Moment hierarchy for the spin-1/2 XY model on the simplex-decorated kagome lattice, J = (1, 1, 1, 1)

Spins 1/2 with Pauli matrices X, Y, Z sit on the infinite kagome lattice with every site replaced by a fully connected group of sites, one for each of its bonds. Its 2D cell has twelve sites (A1 to A12), and A6(−1,1) is A6 shifted by (−1,1) cells. Each cell's 24 bonds form four symmetry classes:
class 1, J₁ = 1: A1–A3, A2–A5, A4–A8, A6–A12, A7–A10, A9–A11 (making dimers)
class 2, J₂ = 1: A1–A5, A2–A3, A4–A6, A7–A9, A8–A12, A10–A11 (making dimers)
class 3, J₃ = 1: A1–A2, A3–A5, A4–A12, A6–A8, A7–A11, A9–A10 (making dimers)
class 4, J₄ = 1: A1–A7, A2–A6(−1,1), A3–A4, A5–A9(0,1), A8–A10, A11–A12(−1,0) (making dimers)
H = Σ J (XᵢXⱼ + YᵢYⱼ) counts each bond once. Bound the ground-state energy per site, e.

Bounds and proved ranges are rounded outwards (lower ends down, upper ends up), and a tiny safety margin can shift even round values. Gaps and percentages come from the printed numbers.

Let t₁, t₂, t₃, t₄ be the means of ⟨XX + YY⟩ over each class. Then e = 0.5 t₁ + 0.5 t₂ + 0.5 t₃ + 0.5 t₄. Averaged over spin rotations about z, a bond has ⟨XX⟩ = ⟨YY⟩ = t/2. Squares give a first bound. Products are symmetrized, so that anticommuting strings cancel, and a string outside H is bounded by ±1.
Call A1 site 0 and A3, A5, A2, A7 sites 1 to 4, with T₁ = X₀X₁+Y₀Y₁, T₂ = X₀X₂+Y₀Y₂, T₃ = X₀X₃+Y₀Y₃ and T₄ = X₀X₄+Y₀Y₄. For V = 4.2 + T₁ + T₂ + T₃ + 0.8 T₄,
  0 ≤ V² = 17.64 + 8.4 T₁ + 8.4 T₂ + 8.4 T₃ + 6.72 T₄ + T₁² + 2T₁T₂ + 2T₁T₃ + 1.6 T₁T₄ + T₂² + 2T₂T₃ + 1.6 T₂T₄ + T₃² + 1.6 T₃T₄ + 0.64 T₄².
On average T₁ = t₁, T₂ = t₂, T₃ = t₃, T₄ = t₄, T₁² ≤ 4, T₁T₂ = t₃, T₁T₃ = t₂, T₁T₄ ≤ 2, T₂² ≤ 4, T₂T₃ = t₁, T₂T₄ ≤ 2, T₃² ≤ 4, T₃T₄ ≤ 2 and T₄² ≤ 4, so 10.4 t₁ + 10.4 t₂ + 10.4 t₃ + 6.72 t₄ ≥ −41.8.
Multiplying by 0.04808 gives e ≥ −2.00975 + R, with the remainder R = −0.00004 t₁ − 0.00004 t₂ − 0.00004 t₃ + 0.17691 t₄ (rounded away from zero). Since t₁ ≤ 2, t₂ ≤ 2, t₃ ≤ 2 and t₄ ≥ −2, R ≥ −0.35406. So e ≥ −2.3639.

Any state bounds e from above. These repeat a unit along the given cell vectors, perhaps with commuting or disjoint gates on top, so that interval arithmetic can evaluate them on the infinite lattice.
optimized unit | repeated by | e ≤
twelve unentangled spins | (1,0) (0,1) | −1 + 10⁻⁶
twelve spins with 24 commuting gates exp(−iθSᶻSᶻ), one a bond, in local axes | (1,0) (0,1) | −1.2524
one 12-site cluster | (1,0) (0,1) | −1.2632
one 12-site cluster joined by three 4-site gates | (1,0) (0,1) | −1.3196

The matrix ⟨P†Q⟩ over any list of operators is positive semidefinite in every state. A ground state averaged over symmetries keeps its energy, so entries can be equated under translations and 12 point operations, and many vanish or coincide by spin symmetries and time reversal. Optimizing over the remaining entries, or moments, is a semidefinite program, whose dual certificate is verified in interval arithmetic. The list is centred on A1, with 1 included, and reach is the sum of an operator's sites' distances from the centre, in bonds. For example, with A1, A3, A5, A2 as sites 0 to 3, the matrix's real part includes
P \ Q | X₀ | X₁ | X₂ | iZ₀Y₂ | iZ₀Y₃
X₀ | 1 | (1/2)t₁ | (1/2)t₂ | (1/2)t₂ | (1/2)t₃
X₁ | (1/2)t₁ | 1 | (1/2)t₃ | 0 | 0
X₂ | (1/2)t₂ | (1/2)t₃ | 1 | −⟨Z₀Z₂⟩ | 0
iZ₀Y₂ | (1/2)t₂ | 0 | −⟨Z₀Z₂⟩ | 1 | (1/2)t₁
iZ₀Y₃ | (1/2)t₃ | 0 | 0 | (1/2)t₁ | 1

rung | operators added (how many) | moments | e ≥ | relative gap to −1.3196 | uncertified t₁, t₂, t₃, t₄ | seconds
1 | X, Y, Z to reach 1 (15); H's own bond strings to reach 1 (8) | 14 | −1.5409 | 17% | −0.51, −0.51, −0.51, −1.56 | <0.1
2 | X, Y, Z to reach 3 (66); H's own bond strings to reach 4 (32) | 186 | −1.5409 | 17% | −0.51, −0.51, −0.51, −1.56 | <0.1
3 | other Pauli strings on bonds to reach 4 (112) | 555 | −1.4792 | 12% | −0.49, −0.50, −0.50, −1.48 | 0.1
4 | products of spins two steps apart to reach 2 (81) | 1017 | −1.4727 | 12% | −0.48, −0.50, −0.50, −1.48 | 0.5
5 | three-spin products to reach 2 (162) | 1292 | −1.4573 | 10% | −0.47, −0.48, −0.48, −1.48 | 1
6 | H's own bond strings to reach 8 (114); other Pauli strings on bonds to reach 6 (266); three-spin products to reach 3 (351) | 4218 | −1.4170 | 7.4% | −0.49, −0.42, −0.42, −1.52 | 19
Three-spin products live on connected triples.

Starting from rung 5's −1.4573, each group of operators is either dropped or extended by one shell, and the extensions' gains were used to choose rung 6:
operators | e ≥ if dropped | next reach (how many) | moments | e ≥ if extended
X, Y, Z | −1.4886 | 4 (102) | 1980 | −1.4543
H's own bond strings | −1.4576 | 5 (56) | 1576 | −1.4453
other Pauli strings on bonds | −1.4871 | 5 (196) | 2053 | −1.4261
products of spins two steps apart | −1.4638 | 3 (135) | 1891 | −1.4567
three-spin products | −1.4727 | 3 (351) | 1854 | −1.4212
Dropping X, Y, Z costs most, 0.0313 or 23% of that rung's gap. Of the extensions that were run, that of three-spin products gains most, 0.0361 or 26% of that rung's gap.

Rung 6 raises the −2.3639 worked out above to −1.4170, with a separate certificate that isn't printed. So −1.4170 ≤ e ≤ −1.3196, which is 0.3196 to 0.4170 below the unentangled state's −1. Diagonalizing 12 sites with periods (1,0) (0,1) gives an uncertified −1.4471, which the lower bound rules out for the infinite lattice. Minimizing and maximizing a mean under rung 5 and e ≤ −1.3196 bounds it too.
symmetry-averaged mean | rung 6, uncertified | best trial state | proved range
t₁ | −0.488 | −0.933 | −1.650 to 0.708
t₂ | −0.415 | −0.152 | −1.655 to 0.876
t₃ | −0.415 | −0.154 | not run
t₄ | −1.516 | −1.400 | −1.890 to −0.778
XX on A1–A4 (2 steps) | 0.191 | not run | −0.293 to 0.568
XX on A1–A11 (2 steps) | 0.161 | not run | −0.449 to 0.572
XX on A1–A8 (3 steps) | −0.191 | not run | −0.638 to 0.492
XX on A1–A12 (3 steps) | −0.002 | not run | not run
XX on A1–A6(−1,0) (4 steps) | 0.002 | not run | not run

At other values of J₄, rung 5 and a state with commuting gates, its repeating unit and angles chosen afresh for each row, give these bounds, beside the rung's uncertified means:
J₄ | e ≥ | e ≤ | relative gap | t₁ | t₂ | t₃ | t₄ | XX on A1–A4
0.25 | −1.0336 | −0.9999 | 3.4% | −0.61 | −0.66 | −0.66 | −0.55 | 0.08
0.5 | −1.1343 | −1.0019 | 13% | −0.58 | −0.59 | −0.59 | −1.03 | 0.15
0.75 | −1.2823 | −1.1066 | 16% | −0.52 | −0.53 | −0.53 | −1.31 | 0.17
1.25 | −1.6497 | −1.4179 | 16% | −0.43 | −0.44 | −0.44 | −1.59 | 0.17
1.5 | −1.8544 | −1.6019 | 16% | −0.40 | −0.40 | −0.40 | −1.68 | 0.17
2 | −2.2883 | −2.0203 | 13% | −0.34 | −0.34 | −0.34 | −1.78 | 0.15